Electrons at fillings 1/5, 3/8 and 3/5 of the lowest Landau level, with Rytova–Keldysh screening

Spin-polarized electrons on the infinite plane are confined to the lowest Landau level, with ν particles per flux quantum. Lengths are in magnetic lengths ℓ, and energies in e²/ℓ. The sheet is polarizable, with screening length 8. The pair potential is v(r) = ∫₀^∞ exp(−z) dz/√(r² + 64z²), with transform v̂(k) = 2π/(k(1 + 8k)). We bound ε, the least interaction energy per particle less the uniform mean field, in this projected model.

Bounds are rounded outwards: lower ones and their terms down, and upper ones (the trial states' energies) up. Gaps and percentages come from the printed numbers.

The guiding centres Rⱼ have a structure factor s = ⟨|Σⱼ exp(ik·Rⱼ)|²⟩/N ≥ 0, averaged over angles and without the mean density's peak. Write x = k² and [f] = ∫s f exp(−x/2) dx. A particle has on average aₘ = 2ν − 2(−1)ᵐ + [Lₘ] ≥ 0 partners of relative angular momentum m, with Laguerre's Lₘ(x). The statistics make aₘ = 0 for even m. Pairs of holes can't be negative in number either, so aₘ ≥ 8 − 4/ν for odd m. With U = v̂/(4π), ε = ε₀ + [U]/2, where ε₀ = −½∫U exp(−x/2) dx = −0.14205, rounded down. Since s ≥ 0, any W ≤ U has [W] ≤ [U]. A certificate is a W whose moment the constraints bound from below. Interval arithmetic proves each inequality for all x > 0.

Those are the pair constraints. For three-fermion operators O, ⟨O†O + OO†⟩ ≥ 0 gives matrix conditions on the same unknowns. T2 is for a pair with odd m and a hole with angular momentum j about it, up to some m + j. Its diagonal is aₘ/4 + [ψ] ≥ 1, where ψ = 2(i!/(i + l)!) xˡ Lᵢ⁽ˡ⁾(x)² exp(−x/2), i = min(m, j) and l = |m − j|. T1 is for three particles, up to some total angular momentum, and starts with 3a₁ + a₃ ≥ 16 − 16/(3ν).

ν = 1/5.
W = 0.0524L₀ + 0.01749L₁ + 0.00585L₂ + 0.0018L₃ = 0.07754 − 0.03459x + 0.01125x²/2 − 0.0018x³/6 ≤ U

x | 0.5 | 1 | 1.8 | 4 | 7.6 | 10 | 15
U | 0.1062 | 0.0556 | 0.0318 | 0.0147 | 0.0079 | 0.0060 | 0.0040
W | 0.0616 | 0.0483 | 0.0318 | 0.0100 | 0.0079 | −0.0059 | −0.1882

So [W] = 0.07792 − 0.15508ν + 0.01749a₁ + 0.0018a₃, and ε ≥ −0.14205 + 0.02345 = −0.11860.

ν = 3/8.
W = 0.04191L₀ + 0.01093L₁ + 0.00299L₂ + 0.00073L₃ = 0.05656 − 0.0191x + 0.00518x²/2 − 0.00073x³/6 ≤ U

x | 0.5 | 1 | 2 | 2.7 | 4 | 8 | 15
U | 0.1062 | 0.0556 | 0.0287 | 0.0215 | 0.0147 | 0.0075 | 0.0040
W | 0.0476 | 0.0399 | 0.0277 | 0.0215 | 0.0138 | 0.0072 | −0.0578

So [W] ≥ 0.02535 + 0.00874a₁ + 0.00073(3a₁ + a₃ − 16/9), and ε ≥ −0.14205 + 0.01267 = −0.12938.

ν = 3/5.
W = 0.04185L₀ + 0.0109L₁ + 0.00304L₂ + 0.00083L₃ = 0.05662 − 0.01947x + 0.00553x²/2 − 0.00083x³/6 ≤ U

x | 0.5 | 1 | 2 | 2.8 | 4 | 7.2 | 10 | 15
U | 0.1062 | 0.0556 | 0.0287 | 0.0208 | 0.0147 | 0.0083 | 0.0060 | 0.0040
W | 0.0476 | 0.0398 | 0.0276 | 0.0207 | 0.0141 | 0.0081 | 0.0001 | −0.0802

So [W] ≥ 0.01549 + 0.00841(a₁ − 4/3) + 0.00083(3a₁ + a₃ − 64/9), and ε ≥ −0.14205 + 0.00774 = −0.13431.

Upper bounds come from Hartree–Fock states. Uniform occupation gives νε₀, and each density wave adds its direct energy less its exchange.

State | ν = 1/5 | ν = 3/8 | ν = 3/5
uniform occupation | −0.0284 | −0.0532 | −0.0852
stripes | −0.1006 (period 5.6) | −0.1142 (period 4.6) | −0.1244 (period 4.5)
triangular Wigner crystal | −0.1121 | −0.1206 | −0.1282 (of holes)
triangular crystal of 2-particle bubbles | −0.0968 | −0.1165 | −0.1260 (of holes)

Optimized lower bounds follow, first from the pair constraints up to a given m, and last with one group of them left out.

Constraints | ν = 1/5 | ν = 3/8 | ν = 3/5 | Time
s ≥ 0 alone | −0.1421 | −0.1421 | −0.1421 | –
m ≤ 1 | −0.1236 | −0.1307 | −0.1351 | 0.06 s
m ≤ 3 | −0.1186 | −0.1298 | −0.1347 | 0.04 s
m ≤ 5 | −0.1172 | −0.1296 | −0.1345 | 0.05 s
m ≤ 7 | −0.1170 | −0.1296 | −0.1345 | 0.06 s
m ≤ 11 | −0.1170 | −0.1294 | −0.1344 | 0.09 s
m ≤ 15 | −0.1169 | −0.1294 | −0.1344 | 0.1 s
m ≤ 19 | −0.1169 | −0.1294 | −0.1344 | 0.1 s
pairs and T1 to 15 | −0.1169 | −0.1292 | −0.1342 | 0.2 s
pairs and T2 to 4 | −0.1169 | −0.1294 | −0.1344 | 0.1 s
pairs and T2 to 10 | −0.1168 | −0.1282 | −0.1334 | 0.5 s
pairs and T1 to 15 and T2 to 16 | −0.1165 | −0.1279 | −0.1332 | 1.0 s
m ≤ 19 without the statistics' zeros | −0.1169 | −0.1298 | −0.1347 | –
m ≤ 19 without aₘ ≥ 0 | −0.1295 | −0.1323 | −0.1344 | –
m ≤ 19 without hole pairs | – | – | −0.1358 | –

With gaps relative to the best trial state's gain over uniform occupation:
At ν = 1/5, −0.1165 ≤ ε ≤ −0.1121 (5.3%); T1 and T2 close 8.3% of the gap that pairs leave.
At ν = 3/8, −0.1279 ≤ ε ≤ −0.1206 (11%); T1 and T2 close 17% of the gap that pairs leave.
At ν = 3/5, −0.1332 ≤ ε ≤ −0.1282 (12%); T1 and T2 close 19% of the gap that pairs leave.

The first amplitudes at the relaxations' optima are uncertified, and 0 means under 0.0005.

m | 1 | 3 | 5 | 7
pseudopotential Vₘ | 0.194 | 0.155 | 0.135 | 0.122
ν = 1/5: aₘ with pair constraints | 0 | 0 | 0 | 0.83
with T1 and T2 | 0 | 0 | 0.36 | 1.07
in the best trial state | 0.01 | 0.17 | 0.71 | 1.38
ν = 3/8: aₘ with pair constraints | 0 | 1.37 | 4.63 | 0.57
with T1 and T2 | 0 | 2.45 | 2.05 | 0.92
in the best trial state | 0.46 | 1.80 | 2.13 | 1.34
ν = 3/5: aₘ with pair constraints | 1.33 | 2.70 | 4.20 | 1.46
with T1 and T2 | 1.38 | 3.27 | 2.57 | 1.88
in the best trial state | 1.72 | 2.67 | 2.74 | 2.19